First stop band for sound in a laminate of two layers

Longitudinal waves cross an infinite laminate of period 1, obeying −(p u′)′ = λ w u with λ = (2πν)². Its layers have thicknesses d = 0.9 and 0.1, moduli p = 50 and 10, and densities w = 5 and 12. Bound the frequencies ν₁ and ν₂ at the edges of the first gap.

Bounds are rounded outwards (lower ones down, upper ones up). Percentages come from the printed numbers, and those after “at least” are rounded down.

The edges are the two lowest antiperiodic eigenvalues λⱼ = 1/xⱼ, and by Hadamard's theorem the period's transfer matrix has (2 + tr T)/4 = Π(1 − λxⱼ). A layer with r = d/p, m = wd and φ² = λrm multiplies (u, pu′) by [[cos φ, r sin φ/φ], [−λm sin φ/φ, cos φ]]. The running product T is a power series with exact rational coefficients, shown here cut short and rounded:

through layer | r | m | T₁₁ | T₁₂ | T₂₁ | T₂₂
1 | 0.018 | 4.5 | 1 − 0.0405λ + 0.00027338λ² | 0.018 − 0.000243λ | −4.5λ + 0.06075λ² | 1 − 0.0405λ + 0.00027338λ²
2 | 0.01 | 1.2 | 1 − 0.0915λ + 0.0012199λ² | 0.028 − 0.000776λ | −5.7λ + 0.13875λ² | 1 − 0.0681λ + 0.00085718λ²

The full, unrounded product has
(2 + tr T)/4 ≈ 1 − 0.0399 λ + 0.000519263 λ² − 2.69175×10⁻⁶ λ³ + 7.46890×10⁻⁹ λ⁴ − 1.28930×10⁻¹¹ λ⁵ + …

The xⱼ are the Green's operator's eigenvalues, all positive, and Newton's identities give its traces sₙ = Σ xⱼⁿ:
s₁ = Σr Σm/4 = 0.028×5.7/4 = 0.0399
s₂ ≈ 0.0399 s₁ − 0.000519263 × 2 ≈ 0.000553484
s₃ ≈ 0.0399 s₂ − 0.000519263 s₁ + 2.69175×10⁻⁶ × 3 ≈ 9.44067×10⁻⁶
s₄ ≈ 0.0399 s₃ − 0.000519263 s₂ + 2.69175×10⁻⁶ s₁ − 7.46890×10⁻⁹ × 4 ≈ 1.66804×10⁻⁷
s₅ ≈ 0.0399 s₄ − 0.000519263 s₃ + 2.69175×10⁻⁶ s₂ − 7.46890×10⁻⁹ s₁ + 1.28930×10⁻¹¹ × 5 ≈ 3.00959×10⁻⁹

Since x₁ ≤ s₁, ν₁ ≥ 0.796 (Lyapunov, Krein). The ratio sₙ/sₙ₋₁ bounds x₁ from below, being a weighted mean of the xⱼ. Likewise the roots of (s₃ − xs₂)(s₅ − xs₄) = (s₄ − xs₃)² are Ritz values, and bound x₁ and x₂ from below. From these s₂ to s₅, x² − 0.028469x + 0.00018422 ≈ 0, so x₁ ≥ 0.018524 and x₂ ≥ 0.00994. Each leaves less of s₅ for the other: x₁⁵ + x₂⁵ ≤ s₅, with x₂ ≤ x₁, gives x₁ ≤ 0.019628 and x₂ ≤ 0.0153. The exact traces confirm all four. Without rounding, in terms of ν = 1/(2π√x), and ending at other traces, against a true gap of about 0.22552 (uncertified, from the roots of 2 + tr T):

last trace | ν₁ | ν₂ | share of the gap proved
1 | ≥ 0.796 | ≥ 1.12 | none
2 | [1.03, 1.36] | ≥ 1.23 | none
3 | [1.09, 1.22] | ≥ 1.23 | 4.43%
4 | [1.119, 1.194] | [1.25, 3.15] | 24.8%
5 | [1.136, 1.170] | [1.28, 1.60] | 48.8%
6 | [1.1477, 1.1530] | [1.348, 1.402] | 86.5%
7 | [1.14970, 1.15023] | [1.3711, 1.3787] | 97.9%
8 | [1.149905, 1.149953] | [1.37487, 1.37587] | 99.7%
9 | [1.1499234, 1.1499278] | [1.37536, 1.37550] | 99.96%

Nine traces take 31 ms and forbid 1.1499278 < ν < 1.37536, a band 18% as wide as its central frequency. By their upper bounds, the two edges supply at least 48% and 33% of s₁, and 74% and 25% of s₃. The travel time is Σ√(rm) ≈ 0.285 + 0.110, so Bragg's condition gives ν ≈ 1.27, inside the gap.